Model of an ion on a combination sideband and a blue sideband: which of two sectors lies lower

A doublet (σz = ±1, σ₊ = σ₋† = |↑⟩⟨↓|) couples to untruncated oscillators a and b. In units of a's quantum,
H = a†a + b†b + 0.25σz + 0.3(abσ₊ + a†b†σ₋) + 0.6(a†σ₊ + aσ₋).
E₁ is the lowest energy among the states that H connects to |0,0,↓⟩ (no quanta in a, none in b), and E₂ the same for |0,0,↑⟩. Enclose E₂ − E₁.

Bounds are rounded outwards (lower ones down, upper ones up), and pivots are rounded down. Gaps come from the printed numbers.

First sector. abσ₊ annihilates |0,0,↓⟩, and a†σ₊ and a†b†σ₋ alternately generate |0,0,↓⟩, |1,0,↑⟩, |2,1,↓⟩, |3,1,↑⟩, |4,2,↓⟩, …. In this chain d(n) = ⟨n|H|n⟩ and β(n) = ⟨n−1|H|n⟩², counting sites from 0.
|2j,j,↓⟩: d(2j) = 2j + j − 0.25 = 3j − 0.25, β(2j) = 0.09j(2j).
|2j+1,j,↑⟩: d(2j+1) = (2j+1) + j + 0.25 = 3j + 1.25, β(2j+1) = 0.36(2j+1).
Thus d = −0.25, 1.25, 2.75, 4.25, 5.75, 7.25, 8.75, 10.25, … and β = 0, 0.36, 0.18, 1.08, 0.72, 1.8, 1.62, 2.52, ….

Second sector. aσ₋ annihilates |0,0,↑⟩, and a†b†σ₋ and a†σ₊ alternately generate |0,0,↑⟩, |1,1,↓⟩, |2,1,↑⟩, |3,2,↓⟩, |4,2,↑⟩, ….
|2j,j,↑⟩: d(2j) = 2j + j + 0.25 = 3j + 0.25, β(2j) = 0.36(2j).
|2j+1,j+1,↓⟩: d(2j+1) = (2j+1) + (j+1) − 0.25 = 3j + 1.75, β(2j+1) = 0.09(2j+1)(j+1).
Thus d = 0.25, 1.75, 3.25, 4.75, 6.25, 7.75, 9.25, 10.75, … and β = 0, 0.09, 0.72, 0.54, 1.44, 1.35, 2.16, 2.52, ….

In the first sector, ψ = (20, −7, 1) has Σψ² = 450 and Σdψ² = −100 + 61.25 + 2.75 = −36, and the links subtract 2(140√0.36 + 7√0.18) ≥ 173.93, so ⟨H⟩ ≤ (−36 − 173.93)/450 ≤ −0.466. For any weight q > 0, a link can lower the energy by at most qψ(n)² + (β/q)ψ(n−1)², by a completed square. So H ≥ diag R, with R(n) = d(n) − q(n) − β(n+1)/q(n+1) and q(0) = 0. In the second sector, q(2j) = 1.25(2j) and q(2j+1) = 1.25(2j+1) give
R(2j) = 3j + 0.25 − 1.25(2j) − 0.072(j+1) = 0.428j + 0.178,
R(2j+1) = 3j + 1.75 − 1.25(2j+1) − 0.288 = 0.5j + 0.212.
Beyond site 3, R(n) ≥ R(4) = 1.034 ≥ x = 0.181, so there the pivots of H − x, eliminated inwards by p(n) = d(n) − x − β(n+1)/p(n+1), are at least q(n). From q(4) = 5, rounding down:
p(3): 4.569 − 1.44/5 → 4.281
p(2): 3.069 − 0.54/4.281 → 2.942
p(1): 1.569 − 0.72/2.942 → 1.324
p(0): 0.069 − 0.09/1.324 → 0.001
All are positive, so E₂ ≥ 0.181 > −0.466 ≥ E₁.

Conversely, for E₂, ψ = (50, −11, 3, −1) has Σψ² = 2631 and Σdψ² = 625 + 211.75 + 29.25 + 4.75 = 870.75, and the links subtract 2(550√0.09 + 33√0.72 + 3√0.54) ≥ 390.4, so ⟨H⟩ ≤ (870.75 − 390.4)/2631 ≤ 0.183. For E₁, q(2j) = 1.25(2j) and q(2j+1) = 1.25(2j+1) give
R(2j) = 3j − 0.25 − 1.25(2j) − 0.288 = 0.5j − 0.538,
R(2j+1) = 3j + 1.25 − 1.25(2j+1) − 0.072(j+1) = 0.428j − 0.072.
Beyond site 3, R(n) ≥ R(4) = 0.462 ≥ x = −0.469, and from q(4) = 5:
p(3): 4.719 − 0.72/5 → 4.575
p(2): 3.219 − 1.08/4.575 → 2.982
p(1): 1.719 − 0.18/2.982 → 1.658
p(0): 0.219 − 0.36/1.658 → 0.001
Hence 0.647 ≤ E₂ − E₁ ≤ 0.183 + 0.469 = 0.652.

With more digits, and the two gaps' sum relative to the splitting of about 0.649:
last site kept | E₁ | E₂ | both gaps/splitting | decided | time
1 | [−0.4687, −0.4604] | [0.179, 0.193] | 0.034 | yes | 5 ms
2 | [−0.46740, −0.46676] | [0.18191, 0.18248] | 0.0019 | yes | 4 ms
3 | [−0.467275, −0.467257] | [0.181986, 0.182019] | 7.9e-5 | yes | 6 ms
So 0.649243 ≤ E₂ − E₁ ≤ 0.649294 from the last row, against 0.5 without the coupling. The last row's upper states have ⟨a†a⟩ ≈ 0.121, ⟨b†b⟩ ≈ 0.00244 and ⟨σz⟩ ≈ −0.769, against ⟨a†a⟩ ≈ 0.0570, ⟨b†b⟩ ≈ 0.0529 and ⟨σz⟩ ≈ 0.903 (uncertified).

With the couplings scaled by λ:
λ | E₂ − E₁
0.25 | [0.511, 0.512]
0.5 | [0.542, 0.543]
0.75 | [0.590, 0.591]
1 | [0.649, 0.650]
1.25 | [0.710, 0.711]
1.5 | [0.766, 0.767]
2 | [0.825, 0.826]